Low levels of the log-cosh potential, bounded by tangent power laws

In the continuum in three dimensions, H = −∇² + V(r) (ħ = 1, mass ½), with V(r) = 0.5 ln(cosh(r)). A level (n,ℓ) has n radial nodes and angular momentum ℓ. Bound (0,0), (0,1), (1,0), (1,1), (0,3), (2,0), (0,4), (2,1) and (3,0), with errors relative to each level's kinetic energy.

Bounds are rounded outwards (lower ones down, upper ones up). Errors and gaps come from the printed numbers.

Here V′ = 0.5 sinh(r)/cosh(r) is positive, and V″ = 0.5(1 − sinh²(r)/cosh²(r)). If V is a convex function of h(r), each tangent c + a h lies below V and bounds every level from below, by min–max. Concavity gives upper bounds. Any contact radius t is valid. The tables round the best t, and give the tangent's a and c, the level in the potential a h, and the bound that results. Errors are measured from the middle of the node count's intervals, in the last table.

For h = −1/r, rV″ + 2V′ = 0.5r + sinh(r)/cosh(r) − 0.5r sinh²(r)/cosh²(r) is positive, so V is convex in h. Then a = 0.5t² sinh(t)/cosh(t) and c = 0.5(ln(cosh(t)) + t sinh(t)/cosh(t)). The Coulomb levels give E ≥ c − 0.25a²/N², with N = n + ℓ + 1. This is best where t³V′ = 0.5t³ sinh(t)/cosh(t) equals 2N².
level | N | t | a | c | level of a h | lower | error
(0,0) | 1 | 1.63 | 1.23023 | 1.2420 | −0.3784 | 0.863 | 61%
(0,1) | 2 | 2.5 | 3.08317 | 2.14005 | −0.59412 | 1.545 | 33%
(1,0) | 2 | 2.5 | 3.08317 | 2.14005 | −0.59412 | 1.545 | 82%
(1,1) | 3 | 3.3 | 5.430 | 2.950 | −0.819 | 2.13 | 60%
(0,3) | 4 | 4 | 7.995 | 3.652 | −0.999 | 2.65 | 18%
(2,0) | 3 | 3.3 | 5.430 | 2.950 | −0.819 | 2.13 | 88%
(0,4) | 5 | 4.6 | 10.58 | 4.253 | −1.119 | 3.13 | 14%
(2,1) | 4 | 4 | 7.995 | 3.652 | −0.999 | 2.65 | 71%
(3,0) | 4 | 4 | 7.995 | 3.652 | −0.999 | 2.65 | 91%

For h = r², rV″ − V′ = 0.5(r − sinh(r)/cosh(r) − r sinh²(r)/cosh²(r)) is negative, so V is concave in h. Then a = 0.25 sinh(t)/(t cosh(t)) and c = 0.5 ln(cosh(t)) − 0.25t sinh(t)/cosh(t). The oscillator gives E ≤ c + M√a, with M = 4n + 2ℓ + 3. This is best where t³V′ = 0.5t³ sinh(t)/cosh(t) equals 0.5M².
level | M | t | a | c | level of a h | upper | error
(0,0) | 3 | 2.1 | 0.11553 | 0.2014 | 1.0197 | 1.222 | 15%
(0,1) | 5 | 2.9 | 0.085686 | 0.3843 | 1.4636 | 1.848 | 10%
(1,0) | 7 | 3.7 | 0.067485 | 0.5799 | 1.8185 | 2.399 | 18%
(1,1) | 9 | 4.3 | 0.05812 | 0.729 | 2.170 | 2.90 | 16%
(0,3) | 9 | 4.3 | 0.058118 | 0.7289 | 2.1697 | 2.899 | 5.9%
(2,0) | 11 | 4.9 | 0.051015 | 0.879 | 2.485 | 3.37 | 20%
(0,4) | 11 | 4.9 | 0.051015 | 0.8786 | 2.4845 | 3.364 | 4.9%
(2,1) | 13 | 5.5 | 0.045453 | 1.0285 | 2.7716 | 3.81 | 18%
(3,0) | 15 | 6.1 | 0.04098 | 1.178 | 3.037 | 4.22 | 20%

For h = r, V″ = 0.5(1 − sinh²(r)/cosh²(r)) is positive, so V is convex in h. Then a = 0.5 sinh(t)/cosh(t) and c = 0.5(ln(cosh(t)) − t sinh(t)/cosh(t)). By scaling, E ≥ c + ε a^(2/3), where ε is a node-count bound for −∇² + r.
level | ε | t | a | c | level of a h | lower | error
(0,0) | 2.3381 | 1.99 | 0.48166 | −0.3008 | 1.4367 | 1.135 | 3.8%
(0,1) | 3.3612 | 2.8 | 0.4963158 | −0.334412 | 2.107009 | 1.7725 | 0.77%
(1,0) | 4.0879 | 3.4 | 0.49889 | −0.3422 | 2.5714 | 2.229 | 1.9%
(1,1) | 4.8844 | 4.1 | 0.499725 | −0.34531 | 3.07585 | 2.7305 | 0.64%
(0,3) | 5.0509 | 4.2 | 0.4997752 | −0.345517 | 3.180914 | 2.83539 | 0.054%
(2,0) | 5.5205 | 4.6 | 0.49990 | −0.3461 | 3.4772 | 3.131 | 1.1%
(0,4) | 5.7944 | 4.9 | 0.49994455 | −0.346274 | 3.649973 | 3.30369 | 0.018%
(2,1) | 6.2076 | 5.2 | 0.4999696 | −0.34640 | 3.91038 | 3.5639 | 0.47%
(3,0) | 6.7867 | 5.7 | 0.49999 | −0.3465 | 4.2753 | 3.928 | 0.82%

A validated node count gives the true levels. They are shown with the gap between the best bounds above, the uncertified kinetic energy and mean radius, and the local power 1 + rV″/V′ there:
level | E between | envelope gap | ⟨T⟩ | ⟨r⟩ | power
(0,0) | 1.1530 and 1.1531 | 18% | 0.474 | 2.00 | 1.15
(0,1) | 1.77787 and 1.77788 | 11% | 0.699 | 2.84 | 1.04
(1,0) | 2.2455 and 2.2456 | 20% | 0.850 | 3.45 | 1.01
(1,1) | 2.73699 and 2.73700 | 17% | 1.02 | 4.11 | 1.00
(0,3) | 2.835963 and 2.835964 | 6.0% | 1.06 | 4.24 | 1.00
(2,0) | 3.1441 and 3.1442 | 21% | 1.15 | 4.65 | 1.00
(0,4) | 3.303906 and 3.303907 | 4.9% | 1.22 | 4.87 | 1.00
(2,1) | 3.57001 and 3.57002 | 19% | 1.30 | 5.22 | 1.00
(3,0) | 3.9396 and 3.9397 | 21% | 1.42 | 5.71 | 1.00

Of the eight steps between these levels in order of energy, the envelopes prove (0,0) < (0,1), (0,1) < (1,0), (1,0) < (1,1), (0,3) < (2,0), (0,4) < (2,1) and (2,1) < (3,0). Convexity in −1/r itself (Baumgartner–Grosse–Martin) puts (1,0) above (0,1), (2,0) above (1,1) and (3,0) above (2,1), in fact by 0.47, 0.41 and 0.37. Concavity in r² puts (1,1) below (0,3), in fact by 0.099.